The lowest [3,1]S° level of four electrons on a many-valley donor of charge 30, by a homotopy in the repulsion

In an isotropic effective-mass model, four electrons with spin and valley labels are bound to a fixed charge Z = 30. In the continuum and in effective hartree, H = Σᵢ(pᵢ²/2 − 30/rᵢ) + Σᵢ<ⱼ 1/rᵢⱼ. The sector [3,1]S° has an orbital function of Young symmetry [3,1] (three electrons can share an orbital, but not four), L = 0 and odd parity, with multiplets at E₁ ≤ E₂ ≤ …. Enclose E₁, starting from the fact that E₃ and the levels below it are at least what they would be without repulsion.

Bounds on energies are rounded outwards (lower ones down, upper ones up), with the limit on Z rounded down. Gaps and distances come from the printed numbers.

In lengths 1/Z, H/Z² = H₀ + λV, where H₀ is hydrogenic, V is the repulsion and λ = 1/Z. As V ≥ 0, each level eₖ(λ) rises with λ, so a lower bound proved at one λ holds at all larger ones. Near λ = 0:
k | configuration | eₖ(0) | slope
1 | 1s2p²3p | −29/36 ≥ −0.80556 | 0.9500
2 | 1s2p²4p | −25/32 ≥ −0.78125 | 0.8348
3 | 1s2p²5p | −77/100 ≥ −0.77000 | 0.7771

Temple's inequality needs a lower bound on e₂ above the trial energy. To first order, e₁ passes e₂(0) at Z = 0.9500/0.02431 = 39.1. So we start higher, from ρ = e₃(0), and raise λ, if there's room, until the level beneath has nearly reached ρ. The Lehmann–Goerisch method, in ball arithmetic, then bounds all levels under ρ from below, and the best bound so far on the top one is the next ρ. The trial functions are sums of Gaussians exp(−Σ aᵢⱼ rᵢ·rⱼ) times u·(v × w), with u, v and w linear in the rᵢ, projected on [3,1]S°.

1. λ = 0.0112, with ρ = −0.77000 ≤ e₃. First order would put e₂ at −0.7719. With 280 Gaussians (540 s) the Ritz values are −0.79501 and −0.77198, and the lower bounds −0.79509 and −0.77345. The top Ritz value is 0.00198 below ρ, and the new bound on e₂ is 0.00147 below that.

So E₂ ≥ −0.77345Z² for every Z ≤ 89.2. The chain has kept 69% of the distance from e₂(0) to e₃(0). With this ρ, one vector of 240 Gaussians, reoptimized for each Z, gives the following, where gaps are relative to the upper bound's rise above e₁(0).
Z | e₁ ≤ | distance below ρ | e₁ ≥ | gap
29 | −0.773753 | 0.000303 | −0.775875 | 6.7%
30 | −0.774783 | 0.001333 | −0.775285 | 1.6%
31 | −0.775747 | 0.002297 | −0.776027 | 0.94%
33 | −0.777506 | 0.004056 | −0.777657 | 0.54%

For Z = 30, multiplying by 900 gives −697.757 ≤ E₁ ≤ −697.304 and E₂ − E₁ ≥ 1.1. The bare e₂(0) would have been 0.0065 too low. No such chain can start above H₀'s continuum, which is no higher than −3/4 in this sector. To first order e₁ gets there at Z = 17.